A contact force in a linear-plus-quartic potential

(a) A particle on the line has H = −d²/dx² − 3δ(x) + V with V = 9x⁴ + 2|x| (ħ²/2m = 1). Enclose its lowest energy E₀.
(b) As in (a), with H = −d²/dx² − 6δ(x) + V.

Bounds are rounded outwards (lower ones down, upper ones up). Gaps and percentages come from the rounded numbers as printed.

(a) The ground state is even, so work on x > 0. The energy is ∫(ψ′² + Vψ²) − (3/2)ψ(0)². Completing the square with any W gives ∫((ψ′ + Wψ)² + Uψ²), with U = V + W′ − W², plus a boundary term. The boundary term is (W(0) − 3/2)ψ(0)², so W(0) = 3/2 gives E₀ ≥ inf U.

For W = 3/2, U = 9x⁴ + 2x − 9/4, and
  U + 9/4 = 9x⁴ + 2x ≥ 0
so E₀ ≥ −9/4 = −2.25.

With W = 3/2 + ax, inf U is largest near a = 0.823. For W = 3/2 + x, U = 9x⁴ + 2x + 1 − (x² + 3x + 9/4), and
  U + 8/5 = 9x⁴ − x² − x + 7/20 = x(x − 1/3)²(9x + 6) + 2(x − 5/12)² + 1/360 ≥ 0
so E₀ ≥ −8/5 = −1.6.

With W = 3/2 + ax + bx², inf U is largest near a = 0.887 and b = 0.974. For W = 3/2 + 7x/8 + x², U = 9x⁴ + 2x + 2x + 7/8 − (x⁴ + 7x³/4 + 241x²/64 + 21x/8 + 9/4), and
  U + 11/8 = 8x⁴ − 7x³/4 − 241x²/64 + 11x/8 = x(x − 1/2)²(8x + 4639/896) + (961/896)x(x − 17/62)² ≥ 0
so E₀ ≥ −11/8 = −1.375.

Upper bound. In this form of the energy a trial state needs no condition at 0. Take ψ = (1 + 11x/4)φ with φ = e^(−15x/4), so that ψ′/φ = −165x/16 − 1. Averaging over the normalized φ², ⟨xⁿ⁺¹⟩/⟨xⁿ⟩ = 2(n + 1)/15, so ⟨x⟩ = 2/15, ⟨x²⟩ = 8/225, ⟨x³⟩ = 16/1125, ⟨x⁴⟩ = 128/16875, ⟨x⁵⟩ = 256/50625 and ⟨x⁶⟩ = 1024/253125. Then
  norm = ⟨121x²/16 + 11x/2 + 1⟩ = 121/450 + 11/15 + 1 = 901/450
  kinetic = ⟨27225x²/256 + 165x/8 + 1⟩ = 121/32 + 11/4 + 1 = 241/32
  potential = ⟨1089x⁶/16 + 99x⁵/2 + 9x⁴ + 121x³/8 + 11x² + 2x⟩ = 7744/28125 + 1408/5625 + 128/1875 + 242/1125 + 88/225 + 4/15 = 41254/28125
Also ψ(0)²/∫φ² = 15/2, so E₀ ≤ (241/32 + 41254/28125 − 45/4)/(901/450) < −1.124.

Take ψ = (1 + 7x/2 + 15x²/2)φ with φ = e^(−5x), so that ψ′/φ = −75x²/2 − 5x/2 − 3/2. Averaging over the normalized φ², ⟨xⁿ⁺¹⟩/⟨xⁿ⟩ = (n + 1)/10, so ⟨x⟩ = 1/10, ⟨x²⟩ = 1/50, ⟨x³⟩ = 3/500, ⟨x⁴⟩ = 3/1250, ⟨x⁵⟩ = 3/2500, ⟨x⁶⟩ = 9/12500, ⟨x⁷⟩ = 63/125000 and ⟨x⁸⟩ = 63/156250. Then
  norm = ⟨225x⁴/4 + 105x³/2 + 109x²/4 + 7x + 1⟩ = 27/200 + 63/200 + 109/200 + 7/10 + 1 = 539/200
  kinetic = ⟨5625x⁴/4 + 375x³/2 + 475x²/4 + 15x/2 + 9/4⟩ = 27/8 + 9/8 + 19/8 + 3/4 + 9/4 = 79/8
  potential = ⟨2025x⁸/4 + 945x⁷/2 + 981x⁶/4 + 351x⁵/2 + 114x⁴ + 109x³/2 + 14x² + 2x⟩ = 5103/25000 + 11907/50000 + 8829/50000 + 1053/5000 + 171/625 + 327/1000 + 7/25 + 1/5 = 47751/25000
Also ψ(0)²/∫φ² = 10, so E₀ ≤ (79/8 + 47751/25000 − 15)/(539/200) = −11482/9625 < −1.192.

So −1.375 ≤ E₀ ≤ −1.192, a gap of 18% of the height above the sum of min V and the bare contact level (1.02). Numerically (uncertified) E₀ ≈ −1.2291. On the same scale the lower bounds −2.250, −1.600 and −1.375 miss it by 100%, 36% and 14%, and the upper bounds −1.124 and −1.192 by 10% and 3.6%.

(b) The energy is ∫(ψ′² + Vψ²) − 3ψ(0)². The boundary term is (W(0) − 3)ψ(0)², so W(0) = 3 gives E₀ ≥ inf U.

For W = 3, U = 9x⁴ + 2x − 9, and
  U + 9 = 9x⁴ + 2x ≥ 0
so E₀ ≥ −9.

With W = 3 + ax, inf U is largest near a = 0.353. For W = 3 + x/3, U = 9x⁴ + 2x + 1/3 − (x²/9 + 2x + 9), and
  U + 25273/2916 = 9x⁴ − x²/9 + 1/2916 = 9(x² − 1/162)² ≥ 0
so E₀ ≥ −25273/2916 > −8.668.

With W = 3 + ax + bx², inf U is largest near a = 0.374 and b = 0.389. For W = 3 + 11x/30 + 2x²/5, U = 9x⁴ + 2x + 4x/5 + 11/30 − (4x⁴/25 + 22x³/75 + 2281x²/900 + 11x/5 + 9), and
  U + 259/30 = 221x⁴/25 − 22x³/75 − 2281x²/900 + 3x/5 = x(x − 1/3)²(221x/25 + 27/5) + x³/5 + x²/12 ≥ 0
so E₀ ≥ −259/30 > −8.634.

Upper bound. Take ψ = (1 + x)φ with φ = e^(−4x), so that ψ′/φ = −4x − 3. Averaging over the normalized φ², ⟨xⁿ⁺¹⟩/⟨xⁿ⟩ = (n + 1)/8, so ⟨x⟩ = 1/8, ⟨x²⟩ = 1/32, ⟨x³⟩ = 3/256, ⟨x⁴⟩ = 3/512, ⟨x⁵⟩ = 15/4096 and ⟨x⁶⟩ = 45/16384. Then
  norm = ⟨x² + 2x + 1⟩ = 1/32 + 1/4 + 1 = 41/32
  kinetic = ⟨16x² + 24x + 9⟩ = 1/2 + 3 + 9 = 25/2
  potential = ⟨9x⁶ + 18x⁵ + 9x⁴ + 2x³ + 4x² + 2x⟩ = 405/16384 + 135/2048 + 27/512 + 3/128 + 1/8 + 1/4 = 8877/16384
Also ψ(0)²/∫φ² = 8, so E₀ ≤ (25/2 + 8877/16384 − 24)/(41/32) = −4379/512 < −8.552.

So −8.634 ≤ E₀ ≤ −8.552, a gap of 19% of the height above the sum of min V and the bare contact level (0.433). Numerically (uncertified) E₀ ≈ −8.5671. On the same scale the lower bounds −9.000, −8.668 and −8.634 miss it by 100%, 23% and 15%, and the upper by 3.5%.